Several small T2′ blocks in place of one large one

Example 1: MgF⁺ at 3.65 Å (singlet), in 6-31G*

MgF⁺, with its nuclei 3.65 Å apart along z. We keep 8 electrons in 26 localized RHF/6-31G* orbitals, and freeze 12 core electrons. Filled in Hartree–Fock: 1 = σ(Mg–F), 2 = s(F), 3 = px(F), 4 = py(F). Empty: 5 = pz(Mg), 6 = px(Mg), 7 = py(Mg), 8 = σ*(Mg–F). Outer (empty, and beyond the valence shells): 9–17 = s, px, py, pz, dxy, dyz, dz², dxz, dx²−y² on Mg; 18–26 = s, px, py, pz, dxy, dyz, dz², dxz, dx²−y² on F.

H is the Hamiltonian in these orbitals, defined by its integrals rounded to doubles, and E₀ is its lowest singlet energy, in this finite basis and not the continuum. Energies are in millihartree, measured from the Hartree–Fock energy, rounded to −298.53482 hartree. Hartree–Fock means the solution that our iterations reach, which need not be the lowest. Bounds are proved, rounding errors included, and other numbers are only computed. The bounds are rounded outwards, and the windows between them come from the printed numbers. A solve can stop short of its optimum, usually by under 0.1 millihartree, so two solves of the same program can differ slightly.

A lower bound L comes from a semidefinite program that writes H − L as a sum of squares, plus terms that vanish at this electron number and spin. The P, Q and G conditions supply the squares O†O in which O is a sum of terms a_p a_q (P), of terms a†_p a†_q (Q), or of terms a†_p a_q and a constant (G). The T2′ condition supplies (C + u)†(C + u) + (C + v)(C + v)†, whose three-body parts cancel. Here C is a sum of cubic terms a†_p a_q a_r, and u and v are sums of single annihilators. We use the doublet part of T2′, in which C has spin ½ and is a sum of terms E_pq a_r, where E_pq = a†_p↑ a_q↑ + a†_p↓ a_q↓. The dual program minimizes the energy over one- and two-electron density matrices that give the vanishing terms a zero mean and no allowed square a negative one. No real state need have these relaxed density matrices. A square's mean is a quadratic form in its coefficients, so each condition says that this form's matrix has no negative eigenvalue. To write it, we normal-order the terms with respect to Hartree–Fock, and count distinct products of spin-orbital operators as orthonormal.

An upper bound comes from a trial state, for which we try two or more choices of orbitals and starting point, suggested by a rough solve with T2′, and keep the most promising. Apart from the bound, we compute the state's second-order perturbation correction, from a random sample of its terms if there are too many to sum.

A selected-CI trial state of about 200,000 determinants in natural orbitals gives E₀ ≤ −317.6, and second-order perturbation theory would lower its energy by less than 0.01. P, Q and G give E₀ ≥ −365.5, so the window between the bounds is 47.9 wide.

The whole T2′ matrix has rows for 26³ = 17576 index triples pqr. It gives E₀ ≥ −320.7, a window of 3.1. Diagonalizing a matrix costs the cube of its size, so it can be cheaper to impose positivity on several smaller blocks of it, which may overlap. Each C then holds the triples of one block, with u and v ranging over all orbitals. We count the cost as the sum of the cubes of the blocks' sizes, relative to 17576³. Some blocks are built from these groups of orbitals. A group's change in occupation is the sum of |occupation − Hartree–Fock occupation| over its orbitals.
group | orbitals | change in occupation in the trial state
σ(Mg–F) | 1, 8 | 1.521
filled(F) | 2–4 | 1.041
empty(Mg) | 5–7 | 0.077
outer(Mg) | 9–17 | 0.016
outer(F) | 18–26 | 0.063

We first compare some ways to form the blocks. For each block we give its number of triples, and its lowest eigenvalue at the relaxed density matrices of P, Q and G. Eigenvalues are in thousandths. A negative eigenvalue is a violation, and any above −0.05 is shown as 0. In a pattern such as o†oe, the letters say whether p, q and r are occupied (o) or empty (e) in Hartree–Fock, with q and r in either order, and ∗ is any orbital.

(a) One block for each group, holding the triples with q or r in that group.
σ(Mg–F): 2600, −3.5; filled(F): 3822, −7.8; empty(Mg): 3822, −0.2; outer(Mg): 10062, −0.1; outer(F): 10062, −10.3.
The cost is 0.40, and E₀ ≥ −332.3, a window of 14.7.

(b) One block for each group, holding the triples with at least two indices in that group.
σ(Mg–F): 296, 0; filled(F): 648, −1.4; empty(Mg): 648, 0; outer(Mg): 4860, 0; outer(F): 4860, −4.4.
The cost is 0.042, and E₀ ≥ −356.1, a window of 38.5.

(c) One block for each group, holding the triples with p and at least one of q and r in that group.
σ(Mg–F): 200, 0; filled(F): 441, −0.8; empty(Mg): 441, 0; outer(Mg): 3483, 0; outer(F): 3483, −2.5.
The cost is 0.016, and E₀ ≥ −359.7, a window of 42.1.

(d) One block for each group, holding the triples with one of q and r in that group and the other occupied.
σ(Mg–F): 390, −1.9; filled(F): 390, −1.9; empty(Mg): 624, 0; outer(Mg): 1872, 0; outer(F): 1872, −4.4.
The cost is 0.0025, and E₀ ≥ −349.2, a window of 31.6.

(e) One block for each pattern of occupied and empty orbitals.
o†oo: 64, 0; o†oe: 704, −0.2; o†ee: 1936, −2.7; e†oo: 352, −1.8; e†oe: 3872, −2.7; e†ee: 10648, −0.5.
The cost is 0.23, and E₀ ≥ −358.5, a window of 40.9.

(f) One block for each number of occupied orbitals among q and r.
∗†oo: 416, −2.0; ∗†oe: 4576, −4.9; ∗†ee: 12584, −3.6.
The cost is 0.38, and E₀ ≥ −348.0, a window of 30.4.

Of those with at least four blocks and a cost under 0.2, (d) is the best, so we start from it and merge blocks. Each round tries several pairs, and keeps the merger that gains most. The tables give the merged block's lowest and fifth-lowest eigenvalues, at the relaxed density matrices before the merger. A round's candidates are the mergers that keep the cost under 0.8. If there are more than ten, we find the five lowest eigenvalues for each, and try the seven with the lowest sum and three others at random. We stop once we have 96% of the whole matrix's gain, or when a round has fewer than two candidates.

Round 1, with the blocks B1 = σ(Mg–F), B2 = filled(F), B3 = empty(Mg), B4 = outer(Mg) and B5 = outer(F).
merger | triples | lowest eigenvalue | fifth
B1+B2 | 624 | −2.3 | −1.5
B1+B3 | 1014 | −0.3 | −0.1
B1+B4 | 2262 | −0.1 | 0
B1+B5 | 2262 | −1.5 | −0.6
B2+B3 | 1014 | −0.9 | −0.6
B2+B4 | 2262 | −0.7 | −0.7
B2+B5 | 2262 | −1.8 | −0.8
B3+B4 | 2496 | 0 | 0
B3+B5 | 2496 | −0.3 | −0.1
B4+B5 | 3744 | −0.2 | −0.1
Gains (here and below, from the unrounded bounds), largest first: B1+B2 15.9, B2+B3 5.0, B2+B5 4.6, B2+B4 4.0, B1+B5 2.6, B4+B5 0.26, B3+B5 0.23, B1+B3 0.09, B1+B4 0.06, B3+B4 0.00.
With B1+B2 the cost is 0.0025, and E₀ ≥ −333.4, a window of 15.8.

Round 2, with the blocks B1 = σ(Mg–F) + filled(F), B2 = empty(Mg), B3 = outer(Mg) and B4 = outer(F).
merger | triples | lowest eigenvalue | fifth
B1+B2 | 1248 | −0.3 | −0.1
B1+B3 | 2496 | −0.2 | −0.1
B1+B4 | 2496 | −3.4 | −1.3
B2+B3 | 2496 | 0 | 0
B2+B4 | 2496 | −0.2 | −0.1
B3+B4 | 3744 | −0.1 | 0
Gains, largest first: B1+B4 7.4, B1+B2 0.54, B1+B3 0.43, B3+B4 0.11, B2+B4 0.10, B2+B3 0.01.
With B1+B4 the cost is 0.0041, and E₀ ≥ −326.0, a window of 8.4.

Round 3, with the blocks B1 = σ(Mg–F) + filled(F) + outer(F), B2 = empty(Mg) and B3 = outer(Mg).
merger | triples | lowest eigenvalue | fifth
B1+B2 | 3120 | −0.3 | −0.1
B1+B3 | 4368 | −0.2 | 0
B2+B3 | 2496 | 0 | 0
Gains, largest first: B1+B2 0.24, B1+B3 0.14, B2+B3 0.00.
With B1+B2 the cost is 0.0068, and E₀ ≥ −325.8, a window of 8.2.

Leaving aside the mergers that we didn't keep, the choices that nothing as cheap beats are, in order of cost, round 1, round 2, round 3 and the whole matrix, whose cost is 1.

Example 2: silylamine with its N–Si bond stretched to 3.55 Å, in 6-31G

The definitions and methods carry over from above, with every symbol now referring to this example.

Silylamine (H₅NSi, SMILES N[SiH3]), with its N–Si bond stretched from 1.72 to 3.55 Å. Its nuclei are fixed at these points, in Å:
N 2.334 0.117 0
Si −1.213 −0.028 0
H3 2.831 −0.186 0.822
H4 2.831 −0.186 −0.822
H5 −1.618 0.665 1.22
H6 −1.788 −1.383 0
H7 −1.618 0.665 −1.22
We keep 14 electrons in 26 localized RHF/6-31G orbitals, and freeze 12 core electrons. Filled in Hartree–Fock: 1 = sp(N), 2 = σ(N–Si), 3 = σ(N–H3), 4 = σ(N–H4), 5 = σ(Si–H5), 6 = σ(Si–H6), 7 = σ(Si–H7). Empty: 8 = σ*(N–Si), 9 = σ*(N–H3), 10 = σ*(N–H4), 11 = σ*(Si–H5), 12 = σ*(Si–H6), 13 = σ*(Si–H7). Outer (empty, and beyond the valence shells): 14–17 = s, px, py, pz on N; 18–21 = s, px, py, pz on Si; 22 = s on H3; 23 = s on H4; 24 = s on H5; 25 = s on H6; 26 = s on H7.

Energies are in millihartree, measured from the Hartree–Fock energy, rounded to −345.97806 hartree.

A selected-CI trial state of about 2 million determinants in natural orbitals gives E₀ ≤ −291.1, and second-order perturbation theory would lower its energy by 0.47. P, Q and G give E₀ ≥ −346.0, so the window between the bounds is 54.9 wide.

The whole T2′ matrix has rows for 26³ = 17576 index triples pqr. It gives E₀ ≥ −293.8, a window of 2.7. Some blocks are built from these groups of orbitals.
group | orbitals | change in occupation in the trial state
sp(N) | 1 | 0.154
σ(N–Si) | 2, 8 | 1.395
N–H bonds | 3, 4, 9, 10 | 0.115
Si–H bonds | 5–7, 11–13 | 0.227
outer(N) | 14–17 | 0.036
outer(Si) | 18–21 | 0.023
outer(H) | 22–26 | 0.012

(a) One block for each group, holding the triples with p in that group.
sp(N): 676, −3.7; σ(N–Si): 1352, −7.4; N–H bonds: 2704, −9.0; Si–H bonds: 4056, −23.9; outer(N): 2704, −1.5; outer(Si): 2704, −0.5; outer(H): 3380, −0.4.
The cost is 0.031, and E₀ ≥ −324.0, a window of 32.9.

(b) One block for each group, holding the triples with q or r in that group.
sp(N): 1326, −5.6; σ(N–Si): 2600, −19.7; N–H bonds: 4992, −14.4; Si–H bonds: 7176, −28.0; outer(N): 4992, −2.2; outer(Si): 4992, −1.4; outer(H): 6110, −0.7.
The cost is 0.18, and E₀ ≥ −304.4, a window of 13.3.

(c) One block for each group, holding the triples with both q and r in that group.
sp(N): 26, 0; σ(N–Si): 104, 0; N–H bonds: 416, −7.7; Si–H bonds: 936, −17.8; outer(N): 416, 0; outer(Si): 416, 0; outer(H): 650, 0.
The cost is 2.4×10⁻⁴, and E₀ ≥ −335.4, a window of 44.3.

(d) One block for each group, holding the triples with one of q and r in that group and the other occupied.
sp(N): 338, −3.7; σ(N–Si): 702, −5.9; N–H bonds: 1352, −7.3; Si–H bonds: 1950, −18.9; outer(N): 1456, −0.8; outer(Si): 1456, −0.2; outer(H): 1820, −0.1.
The cost is 0.0041, and E₀ ≥ −326.3, a window of 35.2.

(e) One block for each number of occupied orbitals among q and r.
∗†oo: 1274, −12.1; ∗†oe: 6916, −10.3; ∗†ee: 9386, −20.1.
The cost is 0.21, and E₀ ≥ −318.5, a window of 27.4.

(f) One block for occupied p and one for empty p.
o†∗∗: 4732, −30.2; e†∗∗: 12844, −23.6.
The cost is 0.41, and E₀ ≥ −305.8, a window of 14.7.

Of those with at least four blocks and a cost under 0.2, (b) is the best, so we start from it and merge blocks.

Round 1, with the blocks B1 = sp(N), B2 = σ(N–Si), B3 = N–H bonds, B4 = Si–H bonds, B5 = outer(N), B6 = outer(Si) and B7 = outer(H). We try 10 of the 21 candidates.
merger | triples | lowest eigenvalue | fifth
B1+B2 | 3822 | −2.1 | −1.2
B1+B3 | 6110 | −2.1 | −1.4
B1+B5 | 6110 | −1.4 | −0.5
B2+B3 | 7176 | −2.6 | −1.4
B2+B4 | 9152 | −3.4 | −1.0
B2+B5 | 7176 | −1.8 | −0.8
B2+B6 | 7176 | −0.7 | −0.3
B2+B7 | 8190 | −0.6 | −0.2
B3+B5 | 9152 | −2.4 | −0.9
B5+B6 | 9152 | −0.2 | −0.1
Gains (here and below, from the unrounded bounds), largest first: B1+B3 4.6, B2+B3 4.2, B3+B5 3.6, B2+B4 2.3, B1+B2 1.8, B2+B5 1.6, B1+B5 1.0, B2+B6 0.42, B2+B7 0.32, B5+B6 0.05.
With B1+B3 the cost is 0.20, and E₀ ≥ −299.8, a window of 8.7.

Round 2, with the blocks B1 = sp(N) + N–H bonds, B2 = σ(N–Si), B3 = Si–H bonds, B4 = outer(N), B5 = outer(Si) and B6 = outer(H). We try 10 of the 15 candidates.
merger | triples | lowest eigenvalue | fifth
B1+B2 | 8190 | −2.1 | −1.5
B1+B3 | 11726 | −1.6 | −0.6
B1+B4 | 10062 | −1.1 | −0.6
B1+B6 | 10920 | −0.5 | −0.3
B2+B3 | 9152 | −3.3 | −1.0
B2+B4 | 7176 | −1.2 | −0.6
B2+B5 | 7176 | −0.7 | −0.3
B3+B5 | 10920 | −1.0 | −0.4
B3+B6 | 11726 | −0.4 | −0.3
B5+B6 | 10062 | −0.1 | 0
Gains, largest first: B1+B2 2.9, B2+B3 2.1, B1+B4 1.9, B1+B3 1.1, B3+B5 0.99, B2+B4 0.86, B1+B6 0.64, B3+B6 0.43, B2+B5 0.33, B5+B6 0.00.
With B1+B2 the cost is 0.26, and E₀ ≥ −296.9, a window of 5.8.

Round 3, with the blocks B1 = sp(N) + σ(N–Si) + N–H bonds, B2 = Si–H bonds, B3 = outer(N), B4 = outer(Si) and B5 = outer(H).
merger | triples | lowest eigenvalue | fifth
B1+B2 | 13182 | −2.9 | −0.9
B1+B3 | 11726 | −0.5 | −0.3
B1+B4 | 11726 | −0.5 | −0.3
B1+B5 | 12480 | −0.4 | −0.2
B2+B3 | 10920 | −0.3 | −0.2
B2+B4 | 10920 | −1.0 | −0.3
B2+B5 | 11726 | −0.4 | −0.2
B3+B4 | 9152 | −0.1 | 0
B3+B5 | 10062 | −0.1 | 0
B4+B5 | 10062 | −0.1 | 0
Gains, largest first: B1+B2 2.0, B2+B4 0.94, B1+B3 0.75, B1+B5 0.38, B2+B5 0.33, B1+B4 0.32, B2+B3 0.19, B3+B4 0.00, B3+B5 0.00, B4+B5 0.00.
With B1+B2 the cost is 0.51, and E₀ ≥ −294.9, a window of 3.8.

Leaving aside the mergers that we didn't keep, the choices that nothing as cheap beats are, in order of cost, (c), (d), (a), (b), round 1, round 2, round 3 and the whole matrix, whose cost is 1.